Ising chain, with J₁, J₃, J₄, K, L and h

An infinite chain has spins σ = ±1. The energy is the sum over i of w = J₁σᵢ₋₁σᵢ + J₃σᵢ₋₃σᵢ + J₄σᵢ₋₄σᵢ + Kσᵢ₋₃σᵢ₋₁σᵢ + Lσᵢ₋₄σᵢ₋₂σᵢ − hσᵢ. Bound the least energy per site, E₀, over all sequences, for (J₁, J₃, J₄, K, L, h) = (2, −1, 2, 3, 1, 6), (1, 1, 2, 1, −1, 6) and (−4, 4, 7, −3, 2, 2).

A sequence is a walk v → v′ on 16 states, the last four symbols, and w(x) is the cost of appending x. For any function u, u(v′) − u(v) telescopes, so E₀ ≥ min [w + u(v′) − u(v)] over all steps. Any cycle's mean cost is an upper bound, and the best u reaches the minimum mean cycle.

For (2, −1, 2, 3, 1, 6), no step is cheaper than appending + to −++−, so E₀ ≥ −2 − 1 − 2 − 3 − 1 − 6 = −15. Howard's policy iteration chooses one step p from each state, at first the cheapest. It keeps the best cycle, reroutes the states that miss it, and solves u(v) = w − (cycle mean) + u(v′) along p. The next round takes the steps of least w + u(v′). The table gives each round's p, after rerouting, and its u.

v | w(+) | w(−) | p₁ | u₁ | p₂ | u₂ | p₃ | u₃ | p₄ | u₄ | p₅ | u₅
++++ | 1 | −1 | − | 0 | − | −4/3 | − | 0 | − | 0 | − | 0
+++− | −9 | 9 | + | −14/5 | + | −14/3 | + | −4 | + | −4 | + | −4
++−+ | −1 | 1 | + | 12/5 | + | 0 | − | 0 | − | 0 | − | 0
++−− | −11 | 11 | + | −74/5 | + | −14 | + | −10 | + | −10 | + | −10
+−++ | −3 | 3 | + | −2/5 | − | −10/3 | − | −2 | − | −2 | − | −2
+−+− | −1 | 1 | + | 16/5 | − | −32/3 | − | −6 | − | −6 | − | −6
+−−+ | −5 | 5 | + | −38/5 | + | −22/3 | + | −4 | + | −4 | + | −4
+−−− | −3 | 3 | + | −44/5 | + | −8 | + | −4 | + | −4 | + | −4
−+++ | −5 | 5 | + | −6/5 | + | −2 | + | 0 | + | 0 | + | 0
−++− | −15 | 15 | + | −44/5 | + | −32/3 | + | −10 | + | −10 | + | −10
−+−+ | −3 | 3 | + | 2/5 | + | −2 | − | 2 | + | 0 | + | 0
−+−− | −13 | 13 | + | −84/5 | + | −16 | + | −12 | + | −12 | + | −12
−−++ | −9 | 9 | + | −32/5 | + | −20/3 | + | −4 | + | −4 | + | −4
−−+− | −7 | 7 | + | −14/5 | − | −14/3 | − | 0 | − | 0 | + | −2
−−−+ | −7 | 7 | + | −48/5 | + | −28/3 | + | −6 | + | −6 | + | −6
−−−− | −5 | 5 | + | −54/5 | + | −10 | + | −6 | + | −6 | + | −6

Gaps are relative to the full range of the energy per site, from the minimum to the maximum mean cycle, 11.
Round 1: repeating (−++++) gives E₀ ≤ −19/5. The worst step, +−+− → −+−−, gives E₀ ≥ 1 − 84/5 − 16/5 = −19, a gap of 138%.
Round 2: repeating (+−+) gives E₀ ≤ −13/3. The worst step, ++−+ → +−+−, gives E₀ ≥ 1 − 32/3 = −29/3, a gap of 48%.
Round 3: repeating (−+−−++++) gives E₀ ≤ −5. The worst step, −+−+ → +−++, gives E₀ ≥ −3 − 2 − 2 = −7, a gap of 18%.
Round 4: repeating (−+−−++++) gives E₀ ≤ −5. The worst step, −−+− → −+−+, gives E₀ ≥ −7, a gap of 18%.
Round 5: repeating (−+−−++++) gives E₀ ≤ −5. Take u = u₅. Then no excess Δ = w + u(v′) − u(v) + 5 is negative:

v | u | Δ(+) | Δ(−)
++++ | 0 | 6 | 0
+++− | −4 | 0 | 8
++−+ | 0 | 2 | 0
++−− | −10 | 0 | 22
+−++ | −2 | 4 | 0
+−+− | −6 | 10 | 0
+−−+ | −4 | 0 | 12
+−−− | −4 | 0 | 6
−+++ | 0 | 0 | 6
−++− | −10 | 0 | 20
−+−+ | 0 | 0 | 2
−+−− | −12 | 0 | 26
−−++ | −4 | 0 | 8
−−+− | −2 | 0 | 2
−−−+ | −6 | 0 | 16
−−−− | −6 | 0 | 10

Δ vanishes along −+−− → +−−+ → −−++ → −+++ → ++++ → +++− → ++−+ → +−+− → −+−−, which repeats (++++−+−−), so E₀ = (−2J₄ − 3K − L − h)/4 = −5. No other cycle ties. A cheapest fault, …(++++−+−−) ++++−++−+−− (++++−+−−)…, pays 2 on ++−+ → +−++. Now vary J₃ alone. As E₀ is concave, certificates at the crossings and limits (not shown) prove the whole table.

a ground state | E₀ | range
(++−) | (3J₃ − 10)/3 | J₃ ≤ −5/3
(++++−+−−) | −5 | −5/3 ≤ J₃ ≤ 3
(++++−−) | (−12 − J₃)/3 | 3 ≤ J₃ ≤ 9/2
(+++−−) | (−14 − 3J₃)/5 | 9/2 ≤ J₃ ≤ 7
(+−) | −J₃ | J₃ ≥ 7

For (1, 1, 2, 1, −1, 6), no step is cheaper than appending + to −+−−, so E₀ ≥ −1 + 1 − 2 − 1 − 1 − 6 = −10.

v | w(+) | w(−) | p₁ | u₁ | p₂ | u₂
++++ | −2 | 2 | + | 0 | − | 0
+++− | −6 | 6 | + | −8 | + | −40/7
++−+ | 0 | 0 | + | −4 | − | −24/7
++−− | −4 | 4 | + | −12 | + | −36/7
+−++ | −6 | 6 | + | −6 | + | −18/7
+−+− | −6 | 6 | + | −14 | + | −50/7
+−−+ | −4 | 4 | + | −10 | + | −34/7
+−−− | −4 | 4 | + | −18 | + | −78/7
−+++ | −4 | 4 | + | −2 | + | −2/7
−++− | −8 | 8 | + | −10 | + | −54/7
−+−+ | −6 | 6 | + | −10 | + | −34/7
−+−− | −10 | 10 | + | −18 | + | −78/7
−−++ | −8 | 8 | + | −8 | + | −32/7
−−+− | −8 | 8 | + | −16 | + | −64/7
−−−+ | −10 | 10 | + | −16 | + | −76/7
−−−− | −10 | 10 | + | −24 | + | −120/7

Gaps are relative to the full range, 96/7.
Round 1: repeating (+) gives E₀ ≤ −2. The worst step, ++−+ → +−+−, gives E₀ ≥ −14 + 4 = −10, a gap of 58%.
Round 2: repeating (−+−++++) gives E₀ ≤ −26/7. Take u = u₂. Then no excess Δ = w + u(v′) − u(v) + 26/7 is negative:

v | u | Δ(+) | Δ(−)
++++ | 0 | 12/7 | 0
+++− | −40/7 | 0 | 72/7
++−+ | −24/7 | 32/7 | 0
++−− | −36/7 | 0 | 12/7
+−++ | −18/7 | 0 | 32/7
+−+− | −50/7 | 0 | 40/7
+−−+ | −34/7 | 0 | 24/7
+−−− | −78/7 | 0 | 12/7
−+++ | −2/7 | 0 | 16/7
−++− | −54/7 | 0 | 100/7
−+−+ | −34/7 | 0 | 52/7
−+−− | −78/7 | 0 | 96/7
−−++ | −32/7 | 0 | 60/7
−−+− | −64/7 | 0 | 68/7
−−−+ | −76/7 | 0 | 108/7
−−−− | −120/7 | 0 | 96/7

Δ vanishes along +−+− → −+−+ → +−++ → −+++ → ++++ → +++− → ++−+ → +−+−, which repeats (++++−+−), so E₀ = (3L − J₁ − J₃ − J₄ − K − 3h)/7 = −26/7. No other cycle ties. A cheapest fault, …(++++−+−) +++++−+− (++++−+−)…, pays 12/7 on ++++ → ++++. Now vary L alone.

a ground state | E₀ | range
(+++−+−) | (3L − 7)/3 | L ≤ −5/3
(++++−+−) | (3L − 23)/7 | −5/3 ≤ L ≤ 1/19
(++++−+−−) | (−13 − L)/4 | 1/19 ≤ L ≤ 1/3
(++++−−) | −3 − L | L ≥ 1/3

For (−4, 4, 7, −3, 2, 2), no step is cheaper than appending − to +++−, so E₀ ≥ −4 − 4 − 7 − 3 − 2 + 2 = −18.

v | w(+) | w(−) | p₁ | u₁ | p₂ | u₂
++++ | 4 | −4 | − | 0 | − | 0
+++− | 18 | −18 | − | −50/7 | − | −50/7
++−+ | 0 | 0 | + | 150/7 | + | 150/7
++−− | 14 | −14 | − | −2/7 | − | −2/7
+−++ | 2 | −2 | + | 72/7 | + | 72/7
+−+− | 4 | −4 | − | 118/7 | − | 118/7
+−−+ | −2 | 2 | + | 10/7 | + | 10/7
+−−− | 0 | 0 | + | 18/7 | + | 18/7
−+++ | −14 | 14 | + | −20/7 | + | −20/7
−++− | 0 | 0 | + | 228/7 | − | 76/7
−+−+ | −10 | 10 | + | 80/7 | + | 80/7
−+−− | 4 | −4 | − | 68/7 | − | 68/7
−−++ | −16 | 16 | + | −54/7 | + | −54/7
−−+− | −14 | 14 | + | 60/7 | + | 60/7
−−−+ | −12 | 12 | + | −60/7 | + | −60/7
−−−− | −10 | 10 | + | −52/7 | + | −52/7

Gaps are relative to the full range, 148/7.
Round 1: repeating (−−−++++) gives E₀ ≤ −78/7. The worst step, −++− → ++−−, gives E₀ ≥ −2/7 − 228/7 = −230/7, a gap of 103%.
Round 2: repeating (−−−++++) gives E₀ ≤ −78/7. Take u = u₂. Then no excess Δ = w + u(v′) − u(v) + 78/7 is negative:

v | u | Δ(+) | Δ(−)
++++ | 0 | 106/7 | 0
+++− | −50/7 | 404/7 | 0
++−+ | 150/7 | 0 | 46/7
++−− | −2/7 | 188/7 | 0
+−++ | 72/7 | 0 | 68/7
+−+− | 118/7 | 68/7 | 0
+−−+ | 10/7 | 0 | 142/7
+−−− | 18/7 | 0 | 8/7
−+++ | −20/7 | 0 | 146/7
−++− | 76/7 | 152/7 | 0
−+−+ | 80/7 | 0 | 186/7
−+−− | 68/7 | 48/7 | 0
−−++ | −54/7 | 0 | 320/7
−−+− | 60/7 | 0 | 184/7
−−−+ | −60/7 | 0 | 282/7
−−−− | −52/7 | 0 | 148/7

Δ vanishes along +−−− → −−−+ → −−++ → −+++ → ++++ → +++− → ++−− → +−−−, which repeats (++++−−−), so E₀ = (3J₁ − 5J₃ − 5J₄ + K − 3L − h)/7 = −78/7. No other cycle ties. A cheapest fault, …(++++−−−) −++++−−− (++++−−−)…, pays 8/7 on +−−− → −−−−. Now vary K alone.

a ground state | E₀ | range
(++−−−+−) | K − 1 | K ≤ −34/3
(++++−−−) | (K − 75)/7 | −34/3 ≤ K ≤ −2
(++++−−−−) | −11 | −2 ≤ K ≤ 26/3
(++++−+−−) | (−18 − 3K)/4 | 26/3 ≤ K ≤ 14
(+++−+−−) | −1 − K | K ≥ 14